Ground-state positivity for the transverse-field Ising model on a square

Each site has a spin ½ with Pauli matrices X, Y, Z, and a string is a product of these. Without a trial state, bound ⟨O⟩ from below in every ground state, for
  (a) H = −2Z₁Z₂ − 2Z₁Z₄ − Z₂Z₃ − 2Z₃Z₄ − 3X₁ − X₂ − X₃ − 3X₄
    O = X₁
  (b) H = Z₁Z₂ + Z₁Z₄ + Z₂Z₃ + Z₃Z₄ − 3X₁ − 3X₂ − 3X₃ − 3X₄
    O = X₃
  (c) H = −4Z₁Z₂ − 4Z₁Z₄ − 4Z₂Z₃ − 4Z₃Z₄ − 3X₁ − 3X₂ − 3X₃ − 3X₄
    O = X₄
  (d) H = −Z₁Z₂ − Z₁Z₄ − Z₂Z₃ − Z₃Z₄ − 2X₁ − 2X₂ − 2X₃ − 2X₄
    O = X₃

Lower bounds are rounded down. Percentages come from the rounded numbers as printed.

(a) No operator A can lower a ground state's energy E₀, so ⟨A†[H, A]⟩ = ⟨A†(H − E₀)A⟩ ≥ 0. Write Re for the Hermitian part. Squares have nonnegative means in any state. A commutator with H has mean 0 in any eigenstate. Take
  A₁ = 11Z₁ − 7iY₁ + Z₂
    [H, A₁] = 28X₁Z₂ − 42Z₁ + 28X₁Z₄ + 66iY₁ + 2iY₂
    Re(A₁†[H, A₁]) = −924 + 154Z₁Z₂ + 196Z₁Z₄ + 1048X₁ + 2X₂ + 28X₁Z₂Z₄ − 14Y₁Y₂
  A₂ = 8 − 3Z₁Z₂ − 6Z₁Z₄ + 5iY₁Z₄
    A₂†A₂ = 134 − 48Z₁Z₂ − 96Z₁Z₄ + 36Z₂Z₄ − 30X₁Z₂Z₄ − 60X₁
  i[H, Y₁Z₂]/2 = −2X₁ − 2X₁Z₂Z₄ + 3Z₁Z₂ − Y₁Y₂, whose mean is 0
Let W = Re(A₁†[H, A₁]) + 2A₂†A₂ − 16(i[H, Y₁Z₂]/2), and compare it with O term by term:
operator | coefficient in W | in 960·O
X₁ | 1048 + 2·(−60) − 16·(−2) = 960 | 960
Z₁Z₂ | 154 + 2·(−48) − 16·3 = 10 | 0
Z₁Z₄ | 196 + 2·(−96) = 4 | 0
X₂ | 2 | 0
X₁Z₂Z₄ | 28 + 2·(−30) − 16·(−2) = 0 | 0
Y₁Y₂ | −14 − 16·(−1) = 2 | 0
Z₂Z₄ | 2·36 = 72 | 0
1 | −924 + 2·134 = −656 | 0
So 960·O = W + 656 − 10Z₁Z₂ − 4Z₁Z₄ − 2X₂ − 2Y₁Y₂ − 72Z₂Z₄. As ⟨W⟩ ≥ 0 and no string's mean exceeds 1 in size, ⟨O⟩ ≥ (656 − 10 − 4 − 2 − 2 − 72)/960 = 283/480 ≥ 0.5895.

Numerically (uncertified) the mean is 0.750, of which the bound proves 79%.

(b) Take
  A₁ = 9Z₃ − 7iY₃
    [H, A₁] = −14Z₂X₃ − 14X₃Z₄ + 54iY₃ − 42Z₃
    Re(A₁†[H, A₁]) = −756 − 98Z₂Z₃ − 98Z₃Z₄ + 780X₃
  A₂ = 6 − 7X₃ + 2iZ₂Y₃ + 2iY₃Z₄
    A₂†A₂ = 93 − 84X₃ + 28Z₂Z₃ + 28Z₃Z₄ + 8Z₂Z₄
Let W = 2Re(A₁†[H, A₁]) + 7A₂†A₂:
operator | in W | in 972·O
X₃ | 2·780 + 7·(−84) = 972 | 972
Z₂Z₃ | 2·(−98) + 7·28 = 0 | 0
Z₃Z₄ | 2·(−98) + 7·28 = 0 | 0
Z₂Z₄ | 7·8 = 56 | 0
1 | 2·(−756) + 7·93 = −861 | 0
So 972·O = W + 861 − 56Z₂Z₄. Thus ⟨O⟩ ≥ (861 − 56)/972 = 805/972 ≥ 0.8281.

Numerically the mean is 0.969, of which the bound proves 85%.

(c) Take
  A₁ = 3Z₄ − iY₄
    [H, A₁] = 8Z₁X₄ + 8Z₃X₄ + 18iY₄ − 6Z₄
    Re(A₁†[H, A₁]) = −36 + 8Z₁Z₄ + 8Z₃Z₄ + 60X₄
  A₂ = 2Y₄ + iZ₄ − iZ₁X₄ − iZ₃X₄
    A₂†A₂ = 7 − 4X₄ − 4Z₁Z₄ − 4Z₃Z₄ + 2Z₁Z₃
Let W = 3Re(A₁†[H, A₁]) + 5A₂†A₂:
operator | in W | in 160·O
X₄ | 3·60 + 5·(−4) = 160 | 160
Z₁Z₄ | 3·8 + 5·(−4) = 4 | 0
Z₃Z₄ | 3·8 + 5·(−4) = 4 | 0
Z₁Z₃ | 5·2 = 10 | 0
1 | 3·(−36) + 5·7 = −73 | 0
So 160·O = W + 73 − 4Z₁Z₄ − 4Z₃Z₄ − 10Z₁Z₃. Thus ⟨O⟩ ≥ (73 − 4 − 4 − 10)/160 = 11/32 ≥ 0.3437.

Numerically the mean is 0.480, of which the bound proves 72%.

(d) Take
  A₁ = 12Z₃ − 8iY₃ + Z₄
    [H, A₁] = 16Z₂X₃ + 16X₃Z₄ − 32Z₃ + 48iY₃ + 4iY₄
    Re(A₁†[H, A₁]) = −768 + 128Z₂Z₃ + 96Z₃Z₄ + 848X₃ + 4X₄ + 16Z₂X₃Z₄ − 32Y₃Y₄
  A₂ = 8 − 8Z₂Z₃ − 4Z₃Z₄ + 10iZ₂Y₃ − 3iY₃Z₄
    A₂†A₂ = 253 − 128Z₂Z₃ − 64Z₃Z₄ + 4Z₂Z₄ − 136X₃ − 32Z₂X₃Z₄
  i[H, Y₃Z₄]/2 = −Z₂X₃Z₄ − X₃ + 2Z₃Z₄ − 2Y₃Y₄, whose mean is 0
Let W = Re(A₁†[H, A₁]) + A₂†A₂ − 16(i[H, Y₃Z₄]/2):
operator | in W | in 728·O
X₃ | 848 − 136 − 16·(−1) = 728 | 728
Z₂Z₃ | 128 − 128 = 0 | 0
Z₃Z₄ | 96 − 64 − 16·2 = 0 | 0
X₄ | 4 | 0
Z₂X₃Z₄ | 16 − 32 − 16·(−1) = 0 | 0
Y₃Y₄ | −32 − 16·(−2) = 0 | 0
Z₂Z₄ | 4 | 0
1 | −768 + 253 = −515 | 0
So 728·O = W + 515 − 4X₄ − 4Z₂Z₄. Thus ⟨O⟩ ≥ (515 − 4 − 4)/728 = 39/56 ≥ 0.6964.

Numerically the mean is 0.922, of which the bound proves 76%.